Building the Kantorovich potential of three dipoles on 10 sites of a triangular lattice

A finite lattice model has three dipoles, at most one per site. Along two unit vectors at 60°, the sites are A (5,0), B (6,0), C (1,1), D (4,1), E (5,1), F (1,2), G (2,2), H (3,2), J (0,3), K (1,3):

         A B
  C     D E
   F G H
  J K

The dipolar pair energy 400/r³ is rounded to w = 400, 77, 50, 22, 15, 10, 9, 6, 5, 4, 3 at squared distances r² = 1, 3, 4, 7, 9, 12, 13, 16, 19, 21, 27. The mean occupations are ρ = A 0.2, B 0.1, C 0.2, D 0.2, E 0.1, F 0.4, G 0.8, H 0.4, J 0.2, K 0.4. A plan is a mixture of configurations (lists of occupied sites) with these means, and V is the least mean repulsion of any plan. No quantum state with these occupations has less.

The pair energies are
    B C   D   E   F   G   H   J   K
A 400 9 400 400  10  22  50   5   9
B     4  77 400   5  10  22   3   5
C        15   6 400  77  22  77  50
D           400  22  77 400  10  22
E                 9  22  77   5  10
F                   400  50 400 400
G                       400  77 400
H                            22  77
J                               400

Given any potential u on the sites, call a configuration's repulsion minus its sum of u its net energy. If c is the lowest of the 120 net energies, averaging gives V ≥ c + Σ u_i ρ_i. Start from the Hartree potential Σ_{j≠i} w_ij ρ_j, rounded: u = A 208, B 158, C 272, D 372, E 258, F 668, G 534, H 480, J 410, K 609. The lowest is EFH, with c = 136 − 258 − 668 − 480 = −1270, so V ≥ −1270 + 1424 = 154.

If every lowest configuration has at most k dipoles in a set S, but ρ(S) > k, raising u on S by δ gains δ(ρ(S) − k), until a fuller configuration ties. Each step scans many sets for an S with a large gain. It lists the configurations that are lowest, then one that ties with them soonest and its present net energy.
1. S = G has ρ = 0.8 but gets none from EFH. DGJ has 1 there, at 164 − 372 − 534 − 410 = −1152, so δ = 118. Now u = (208, 158, 272, 372, 258, 668, 652, 480, 410, 609), c = −1270, V ≥ 248.4.
2. S = ABGK has ρ = 1.5 but gets at most 1 from DGJ, EFH. AGJ has 2 there, at 104 − 208 − 652 − 410 = −1166, so δ = 104. Now u = (312, 262, 272, 372, 258, 668, 756, 480, 410, 713), c = −1374, V ≥ 300.4.
3. S = GH has ρ = 1.2 but gets 1 from AGJ, DGJ. GHJ has 2 there, at 499 − 756 − 480 − 410 = −1147, so δ = 227. Now u = (312, 262, 272, 372, 258, 668, 983, 707, 410, 713), c = −1601, V ≥ 345.8.
4. S = CFG has ρ = 1.4 but gets 1 from AGJ, DGJ, GHJ. AFG has 2 there, at 432 − 312 − 668 − 983 = −1531, so δ = 70. Now u = (312, 262, 342, 372, 258, 738, 1053, 707, 410, 713), c = −1671, V ≥ 373.8.
5. S = BCEK has ρ = 0.8 but gets none from AFG, AGJ, DGJ, GHJ. AGK has 1 there, at 431 − 312 − 1053 − 713 = −1647, so δ = 24. Now u = (312, 286, 366, 372, 282, 738, 1053, 707, 410, 737), c = −1671, V ≥ 393.
6. S = BDEFHK has ρ = 1.6 but gets at most 1 from AFG, AGJ, AGK, DGJ, GHJ. DFG has 2 there, at 499 − 372 − 738 − 1053 = −1664, so δ = 7. Now u = (312, 293, 366, 379, 289, 745, 1053, 714, 410, 744), c = −1678, V ≥ 397.2.
7. S = E has ρ = 0.1 but gets none from AFG, AGK, DFG, DGJ, GHJ. EFG has 1 there, at 431 − 289 − 745 − 1053 = −1656, so δ = 22. Now u = (312, 293, 366, 379, 311, 745, 1053, 714, 410, 744), c = −1678, V ≥ 399.4.
8. S = C has ρ = 0.2 but gets none from AFG, AGK, DFG, DGJ, EFG, GHJ. CHK has 1 there, at 149 − 366 − 714 − 744 = −1675, so δ = 3. Now u = (312, 293, 369, 379, 311, 745, 1053, 714, 410, 744), c = −1678, V ≥ 400.
9. S = B has ρ = 0.1 but gets none from AFG, AGK, CHK, DFG, DGJ, EFG, GHJ. BFG has 1 there, at 415 − 293 − 745 − 1053 = −1676, so δ = 2. Now u = (312, 295, 369, 379, 311, 745, 1053, 714, 410, 744), c = −1678, V ≥ 400.2.

The lowest configurations can now be mixed into ρ, and such a plan attains the bound:
probability | configuration | repulsion | sum of u
0.2 | AGK | 22 + 9 + 400 = 431 | 2109
0.2 | CHK | 22 + 50 + 77 = 149 | 1827
0.2 | DFG | 22 + 77 + 400 = 499 | 2177
0.2 | GHJ | 400 + 77 + 22 = 499 | 2177
0.1 | BFG | 5 + 10 + 400 = 415 | 2093
0.1 | EFG | 9 + 22 + 400 = 431 | 2109
Hence V = 0.2·431 + 0.2·149 + 0.2·499 + 0.2·499 + 0.1·415 + 0.1·431 = 400.2, which is 311.38 below the mean field, Σ_{i<j} w_ij ρ_i ρ_j = 711.58. Relative to that 311.38, the gap was 79% initially, 32% after step 2, 2.3% after step 5, 0.26% after step 7 and 0.064% after step 8.